Sum-rule bounds on the polarizability of OAl₂

OAl₂ is linear, in the order Al–O–Al along z. It has Al–O = 1.73 Å. Ĥ is the Coulomb Hamiltonian of 10 electrons (24 more are frozen) in 10 orbitals: 4σu² 2πu⁴ 6σg² 5σu² of Hartree–Fock (RHF) in aug-cc-pVDZ, and the 5 virtual combinations spanning their coupled response to an electric field along x. Its rounded integrals define a finite-basis problem, not the continuum one. Energies are in Eh, with totals counted from E(RHF) = −558.806 Eh. The Fock levels are 4σu −0.632 (68% on O), 2πu −0.485 (90% on O), 6σg −0.333 (98% on Al), 5σu −0.297 (91% on Al), v₁ 0.051, v₂ 0.054, v₃ 0.191, v₄ 0.217 and v₅ 0.258. Percentages are uncertified weights of orbitals on sets of like atoms and, below, of vectors in excitations i → a of the RHF determinant (only the largest are listed).

ψ is the lowest of 2584 ¹Ag states (in D₂h). An excited state n, at ω above it, has strength s = |⟨n|X|ψ⟩|², where X sums the electrons' coordinates. Bound α_xx = 2Σs/ω in atomic units, from the sums m_k = Σsωᵏ, which are expectation values in ψ, and a sharp floor under ω. Bounds are rounded outwards. Widths are taken from the printed bounds; other table entries, intermediate steps and diagnostics use unrounded values.

X takes ψ into 2484 excited ¹B₃u states, as 40% 6σg → v₂, 36% 5σu → v₁ and 11% 2πu → v₃. The lowest (79% 5σu → v₁) has ω ≥ Δ = 0.201. Both ψ and Δ come from an untimed diagonalization, and are then verified. The sums are m₀ = 9.90817, m₁ = 2.86095, m₂ = 0.995952 and m₃ = 0.417340. Putting every ω at Δ gives Unsöld's α_xx ≤ 2m₀/Δ = 19.816/0.201 ≈ 98.6. The mean is a₁ = m₁/m₀ = 0.28875, so by convexity α_xx ≥ 19.816/0.28875 ≈ 68.6. With the variance b₁² = m₂/m₀ − a₁² ≈ 0.017144, the worst case is a 2×2 matrix with elements a₁, b₁ and a* that has one level at Δ. That needs a* = 0.201 + 0.017144/(0.28875 − 0.201) ≈ 0.3964, so α_xx ≤ 19.816/(0.28875 − 0.017144/0.3964) ≈ 80.8. From m₃ the true element is a₂ ≈ 0.4752, and 19.816/(0.28875 − 0.017144/0.4752) ≈ 78.4 is a lower bound again. In general the sums through m_2k fix k Lanczos steps, and α_xx = 2m₀/(a₁ − b₁²/(a₂ − b₂²/…)). As the derivatives of 1/ω alternate in sign, this is too low when cut off after a_k (Gauss), and too high when closed by the a* that puts a pole at Δ (Radau):
k | a_k | b_k | a* | α_xx ≥ | ≤ | width/middle
1 | 0.2887 | 0.1309 | 0.3964 | 68.6 | 80.8 | 16%
2 | 0.4752 | 0.2245 | 0.8405 | 78.4 | 80.1 | 2.1%
3 | 1.210 | 0.4870 | 0.8426 | 79.51 | 79.90 | 0.49%
4 | 1.888 | 0.7969 | 0.8083 | 79.66 | 79.79 | 0.16%
5 | 1.678 | 1.226 | 1.929 | 79.703 | 79.766 | 0.079%
6 | 2.951 | 1.089 | 1.360 | 79.730 | 79.756 | 0.033%
7 | 3.089 | 2.002 | 2.519 | 79.737 | 79.752 | 0.019%

The 7 steps take 63 ms. At k = 2, Gauss puts the rounded strengths 7.827 at 0.221 and 2.081 at 0.543, and Radau 6.586 at 0.201, 3.246 at 0.451 and 0.076 at 0.952. The uncertified spectrum's main lines are 6.12 at 0.202 (79% 5σu → v₁), 0.961 at 0.263 (79% 6σg → v₂) and 1.57 at 0.493 (56% 2πu → v₄). Radau's pole at Δ gives 82% of its bound, and the real level 76% of α_xx. The upper side has 20% of the unrounded slack. The oscillator strengths sum to 2m₁ = 5.72, against 10 active electrons.

For comparison, coupled Hartree–Fock with all electrons and all of aug-cc-pVDZ gives α_xx = 83.6 (uncertified). At a frequency ν < 0.201, 2/ω becomes 1/(ω − ν) + 1/(ω + ν). At k = 7, the ν² coefficient of α_xx lies in [1644.2, 1649.3], and α_xx(ν) in:
ν | k = 1 | k = 2 | k = 7
0.06 | [71.7, 87.6] | [84.1, 86.8] | [86.195, 86.235]
0.12 | [82.9, 119.3] | [108.3, 117.5] | [115.40, 115.77]
0.18 | [112, 359] | [217, 349] | [309, 330]